Ground-state phase diagram of the hard-core lattice gas on the spinel cation lattice

The infinite spinel cation lattice has sites (1,1,−3), (3,−1,−1) of type A and (0,0,0), (2,2,0), (2,0,2), (0,2,2) of type B, repeated with periods (4,4,0), (4,0,4) and (0,4,4), with metric R² = x² + y² + z². Each site has an occupation n = 0 or 1, and H = Σ V nᵢnⱼ − Σ μ nᵢ, counting each pair once, with couplings labelled by symmetry class. No two particles may form a pair of class 1 or 2.

class | R² | example | pairs per site
1 | 8 | (0,0,0) to (2,2,0), B–B | 2
2 | 11 | (−3,1,1) to (0,0,0), A–B | 4
3 | 12 | (−1,3,−1) to (−3,1,1), A–A | 2/3

Bound the ground-state energy per site, E₀, for all real V₃, μ_A and μ_B.

With spatial averages θ = ⟨n⟩ and P = ⟨nᵢnⱼ⟩, the energy per site is E = −(1/3)μ_A θ_A − (2/3)μ_B θ_B + (2/3)V₃P₃. An inequality that holds in every state of a small cluster can be averaged over all the cluster's symmetry images. That makes it a linear constraint on these moments in any configuration, periodic or not. Below, a, b, c, … are the values on a cluster's sites, in order, and brackets give the classes of their pairs.

On the pair a (−1,3,−1), b (−3,1,1) [types AA; in class 3], L₁ = ⟨a(1−b)⟩ = θ_A − P₃ ≥ 0.
On the regular tetrahedron a (0,0,0), b (2,2,0), c (2,0,2), d (0,2,2) [types BBBB; all pairs excluded], only one particle fits, so L₂ = 1 − 4θ_B ≥ 0.
On a (1,1,−3), b (0,−2,−2), c (−2,0,−2), d (3,−1,−1), e (−2,−2,0), f (0,0,0), g (2,2,0), k (1,−3,1), l (−3,1,1), m (5,1,1), o (2,0,2), p (0,2,2) [types ABBABBBAAABB], add these lines, whose means follow the arrows:
  a + d − m → θ_A
  −(b + c + e + g + o + p) − 2f → −8θ_B
  −(ad + dk + dm) → −3P₃
  fm + mp − (ao + ap) → 0, in a further class 5, with R² = 27
  am + km − (al + kl) → 0, in a further class 6, with R² = 32
Over 106 allowed states the least sum is −2, so L₃ = 2 + θ_A − 8θ_B − 3P₃ ≥ 0.
On a (2,−2,−4), b (4,0,−4), c (1,1,−3), d (2,−4,−2), e (0,−2,−2), f (6,0,−2), g (4,2,−2), k (3,−1,−1), l (4,−4,0), m (6,−2,0), o (0,0,0), p (2,2,0), r (1,−3,1), s (5,1,1), t (4,−2,2), u (2,0,2) [types BBABBBBABBBBAABB], add:
  −2(c + r + s) − 6k → −12θ_A
  −2(e + g + t) − 4(o + p + u) → −18θ_B
  2(ck + kr + ks) → 6P₃
  ao + bp + do + ep + eu + fp + go + gu + lu + mu + ot + pt − (af + ag + al + bd + be + bm + dm + dt + el + fl + ft + gm) → 0, in a further class 4, with R² = 24
Over 241 allowed states the least sum is −6, so L₄ = 1 − 2θ_A − 3θ_B + P₃ ≥ 0.
On a cluster of 18 sites, optimized weights (not listed), checked on all 924 allowed states, give L₅ = 5 + θ_A − 20θ_B − 4P₃ ≥ 0.
On a (1,1,−3), b (0,−2,−2), c (−2,0,−2), d (4,2,−2), e (2,4,−2), f (3,−1,−1), g (−1,3,−1), k (−2,−2,0), l (0,0,0), m (2,2,0), o (4,4,0), p (1,−3,1), r (−3,1,1), s (5,1,1), t (1,5,1), u (4,−2,2), v (2,0,2), w (0,2,2), β (−2,4,2), γ (−1,−1,3), ζ (3,3,3), η (1,1,5) [types ABBBBAABBBBAAAABBBBAAA], add:
  −2(a + f + g + p + r + s + t) − 3(γ + ζ) → −20θ_A
  −3(b + c + d + e + k + o) − 4(v + w) − 7(l + m) → −40θ_B
  2(af + ag + fp + fs + gr + gt + pγ + rγ + sζ + tζ + γη + ζη) → 24P₃
  2(lη + mη) − (bγ + cγ + dζ + eζ) → 0, in class 5
  2(lζ + mγ) − 2(uη + βη) → 0, in a further class 5′, with R² = 27
  4γζ + 2(ps + rt) − (ap + ar + as + at + pr + st) − 2fg → 0, in class 6
Over 3,570 allowed states the least sum is −12, so L₆ = 3 − 5θ_A − 10θ_B + 6P₃ ≥ 0.

These, with the obvious θ_B ≥ 0 and P₃ ≥ 0, enclose a polytope with 8 vertices. As E is linear, its least value at a vertex bounds E₀ from below.

vertex | k with Lₖ = 0 | θ_A | θ_B | P₃ | E
I | 1, 3, 4 | 1 | 0 | 1 | (2V₃ − μ_A)/3
II | 4 | 1/2 | 0 | 0 | −μ_A/6
III | 1, 2, 3, 5 | 0 | 1/4 | 0 | −μ_B/6
IV | 1 | 0 | 0 | 0 | 0
V | 2, 4, 5, 6 | 1/7 | 1/4 | 1/28 | (V₃ − 2μ_A − 7μ_B)/42
VI | 4, 6 | 1/5 | 1/5 | 0 | (−μ_A − 2μ_B)/15
VII | 3, 4, 5 | 7/41 | 10/41 | 3/41 | (6V₃ − 7μ_A − 20μ_B)/123
VIII | 2, 6 | 1/10 | 1/4 | 0 | (−μ_A − 5μ_B)/30

Periodic structures realize these:
I: particles on type A and vacancies on type B.
II: particles only where x ≡ 1 mod 4 (6-site cell, space group F-43m).
III: particles only where x + y − z ≡ 4 mod 8 (6-site cell, space group R-3m).
IV: the empty lattice.
V: particles only at (1,1,−3), (6,0,−2), (−2,−2,0), (4,4,0), (−2,6,0), (4,−2,2), (0,2,2), (−5,3,3), (−2,0,6), with periods (8,−4,4), (4,8,−4), (−4,4,8) (42-site cell, space group R-3).

No structure was found for VI, VII or VIII, so the bounds do not meet everywhere. At μ_A = 1, μ_B = 2, V₃ = 1, for example, VIII and V give −11/30 ≤ E₀ ≤ −5/14, a gap of 1.4% of the range of the realized vertices' energies, −5/14 to 1/3. A realized vertex is a ground state wherever no adjacent vertex (in brackets) is lower:
I: μ_A ≥ 4V₃ (II), 2μ_A ≥ 4V₃ + μ_B (III), μ_A ≥ 2V₃ (IV), 17μ_A ≥ 38V₃ + 10μ_B (VII).
II: 4V₃ ≥ μ_A (I), μ_A ≥ 0 (IV), 3μ_A ≥ 4μ_B (VI).
III: 4V₃ + μ_B ≥ 2μ_A (I), μ_B ≥ 0 (IV), V₃ ≥ 2μ_A (V), 12V₃ + μ_B ≥ 14μ_A (VII), μ_A ≤ 0 (VIII).
IV: 2V₃ ≥ μ_A (I), μ_A ≤ 0 (II), μ_B ≤ 0 (III).
V: 2μ_A ≥ V₃ (III), 7μ_B ≥ 5V₃ + 4μ_A (VI), 43V₃ + 7μ_B ≥ 16μ_A (VII), 3μ_A ≥ 5V₃ (VIII).

The last table starts from the box in which each moment has its own range, and admits the Lₖ by cluster size. It counts the region's vertices and those that a structure realizes. The searches whose results were kept took 1 s.

inequalities | vertices | realized | relative volume
none | 8 | 2 | 38.0
up to 2 sites | 6 | 2 | 19.0
up to 4 sites | 6 | 3 | 4.75
up to 12 sites | 6 | 3 | 3.70
up to 16 sites | 6 | 4 | 1.0004
up to 18 sites | 7 | 5 | 1.0003
up to 22 sites | 8 | 5 | 1.0000